Bose–Hubbard model on the zigzag chain at filling 1

Each site of the infinite zigzag chain (short bonds join i to i + 1, and long bonds i to i + 2) holds any number of bosons, n = b†b. A site has 2 short bonds and 2 long bonds.
H = −Σ_short K_ij − ¼ Σ_long K_ij + Σ u_i, with K_ij = b_i†b_j + h.c. and u = (5/2)n(n − 1).
Bound e, the lowest energy per site at mean density ⟨n⟩ = 1.

Bounds and percentage ranges are rounded outwards (lower ends down, upper ends up). Gaps and other percentages come from the printed numbers.

Anderson's bound writes H as a sum of overlapping cluster Hamiltonians h, each at least its lowest level. Single bonds need no chemical potential here. Each h conserves N = Σ n, so small N can be diagonalized (levels at or near the minimum are rounded down, to certified floors). For the tail of large N, h is bounded by a sum of one-site floors, since ±K_ij ≤ n_i + n_j.
A short bond has h = −K₁₂ + 0.4(u₁ + u₂). On |1, 1⟩, |2, 0⟩ (symmetrized) it is [0, −2; −2, 2]. For N = 0…2 the lowest levels are 0, −1, −1.2361. For whole n the floor is n² − 2n ≥ n − 2 on each end, so h ≥ N − 4, which is at least −1 from N = 3 on.
A long bond has 1/4 times the h of a short bond.
So e ≥ −1.2361 − 0.3091 ≥ −1.546.

For the star of bonds around a site, let h be 0.61u − 0.67n at the centre, plus the mean of 0.34u − 0.14n − K over its 2 short neighbours, plus the mean of 0.05u + 0.07n − 0.25K over its 2 long neighbours. For N = 0…8 the lowest levels are 0, −1.156, −1.64, −1.856, −1.92, −1.9254, −1.869, −1.756, −1.587, and none is below −1.362 from there to N = 12. For whole n the floor is 1.525n² − 3.445n ≥ 0.3n − 2.22 on the centre, 0.425n² − 0.995n ≥ 0.3n − 0.89 on each of 2 tips and 0.0625n² − 0.1525n ≥ 0.3n − 0.81 on each of 2 tips, so h ≥ 0.3N − 5.62, which is at least −1.72 from N = 13 on. The stars add up to H with u replaced by u − 0.74n, so e ≥ 0.74 − 1.9254 ≥ −1.186.

Trial states bound e from above. The best Gutzwiller product of one-site states that was found has probabilities P(0), P(1), … ≈ 0.197, 0.618, 0.174, 0.011, <0.001, … with |⟨b⟩| = 0.89. From its unrounded amplitudes, on-site energy 1.046 and hopping −1.99 give e ≤ −0.944. Products of clusters of 2 sites, holding 1/2 of the short bonds, give −0.984. Matrix-product states of bond dimension 2, 4, 8 and 12 give −1.062, −1.089, −1.091 and −1.092.

In the table, a cluster's bonds first have equal weights within a class, each with its share of its ends. Then each u, n and bond gets its own weight. The chemical potential is optimized for every entry. Sectors up to the listed N (lower for a row's smaller clusters) are certified one by one, on symmetric states, which hold the lowest level by Perron–Frobenius. A double star is a bond and every bond that touches it. A star's rim is the bonds among its tips. 'With all neighbours' adds every adjacent site, and all bonds among them. An asterisk means that the tail's floor is reached, so a higher N could do better. Gaps from the reweighted bounds to −1.092 are relative to T = 2.02, the size of the hopping energy in the matrix-product state.
clusters | sites | N ≤ | states in the largest sector | e ≥ (equal) | e ≥ (reweighted) | gap | seconds
bonds | 2, 2 | 24 | 13 | −1.546 | −1.546 | 22% | 0.1
triangles | 3 | 6 | 16 | −1.326 | −1.323 | 11% | 0.05
two triangles on one bond | 4 | 8 | 85 | −1.237 | −1.224 | 6.5% | 0.09
stars | 5 | 11 | 448 | −1.198 | −1.186 | 4.7% | 0.4
stars with their rims | 5 | 9 | 365 | −1.195 | −1.177 | 4.2% | 0.3
6 consecutive sites | 6 | 13 | 4284 | −1.172 | −1.151 | 2.9% | 1
double stars | 6, 7 | 19 | 88660 | −1.160 | −1.137 | 2.2% | 51
triangles with all neighbours | 7 | 15 | 27192 | −1.157 | −1.136 | 2.2% | 9
bonds with all neighbours | 6, 7 | 15 | 27192 | −1.164 | −1.136 | 2.2% | 13
8 consecutive sites | 8 | 17 | 173052 | −1.147 | −1.126* | 1.7% | 92

For the 8 consecutive sites, leaving the weights of n, of u or of the bonds unoptimized gives −1.134, −1.145 or −1.145. With all weights free, also making equivalent sites agree on every P(n) up to n = 4 is inconclusive, as that search ended with a weaker bound. Thus −1.126 ≤ e ≤ −1.092, and the Gutzwiller bound is too high by 7.3% to 9.1% of T.

With the hopping scaled by s, using reweighted 6 consecutive sites:
s | e ≥ | Gutzwiller e ≤ | its largest |⟨b⟩|
1/4 | −0.061 | 0.000 | 0
1/2 | −0.278 | −0.103 | 0.67
3/4 | −0.665 | −0.474 | 0.83
5/4 | −1.683 | −1.460 | 0.92
3/2 | −2.239 | −2.003 | 0.94
2 | −3.393 | −3.134 | 0.96
As e is concave in s, the true hopping energy at s = 1 is at least (−2.239 + 1.092)/0.5 = −2.294 and at most (−1.092 + 0.665)/0.25 = −1.708.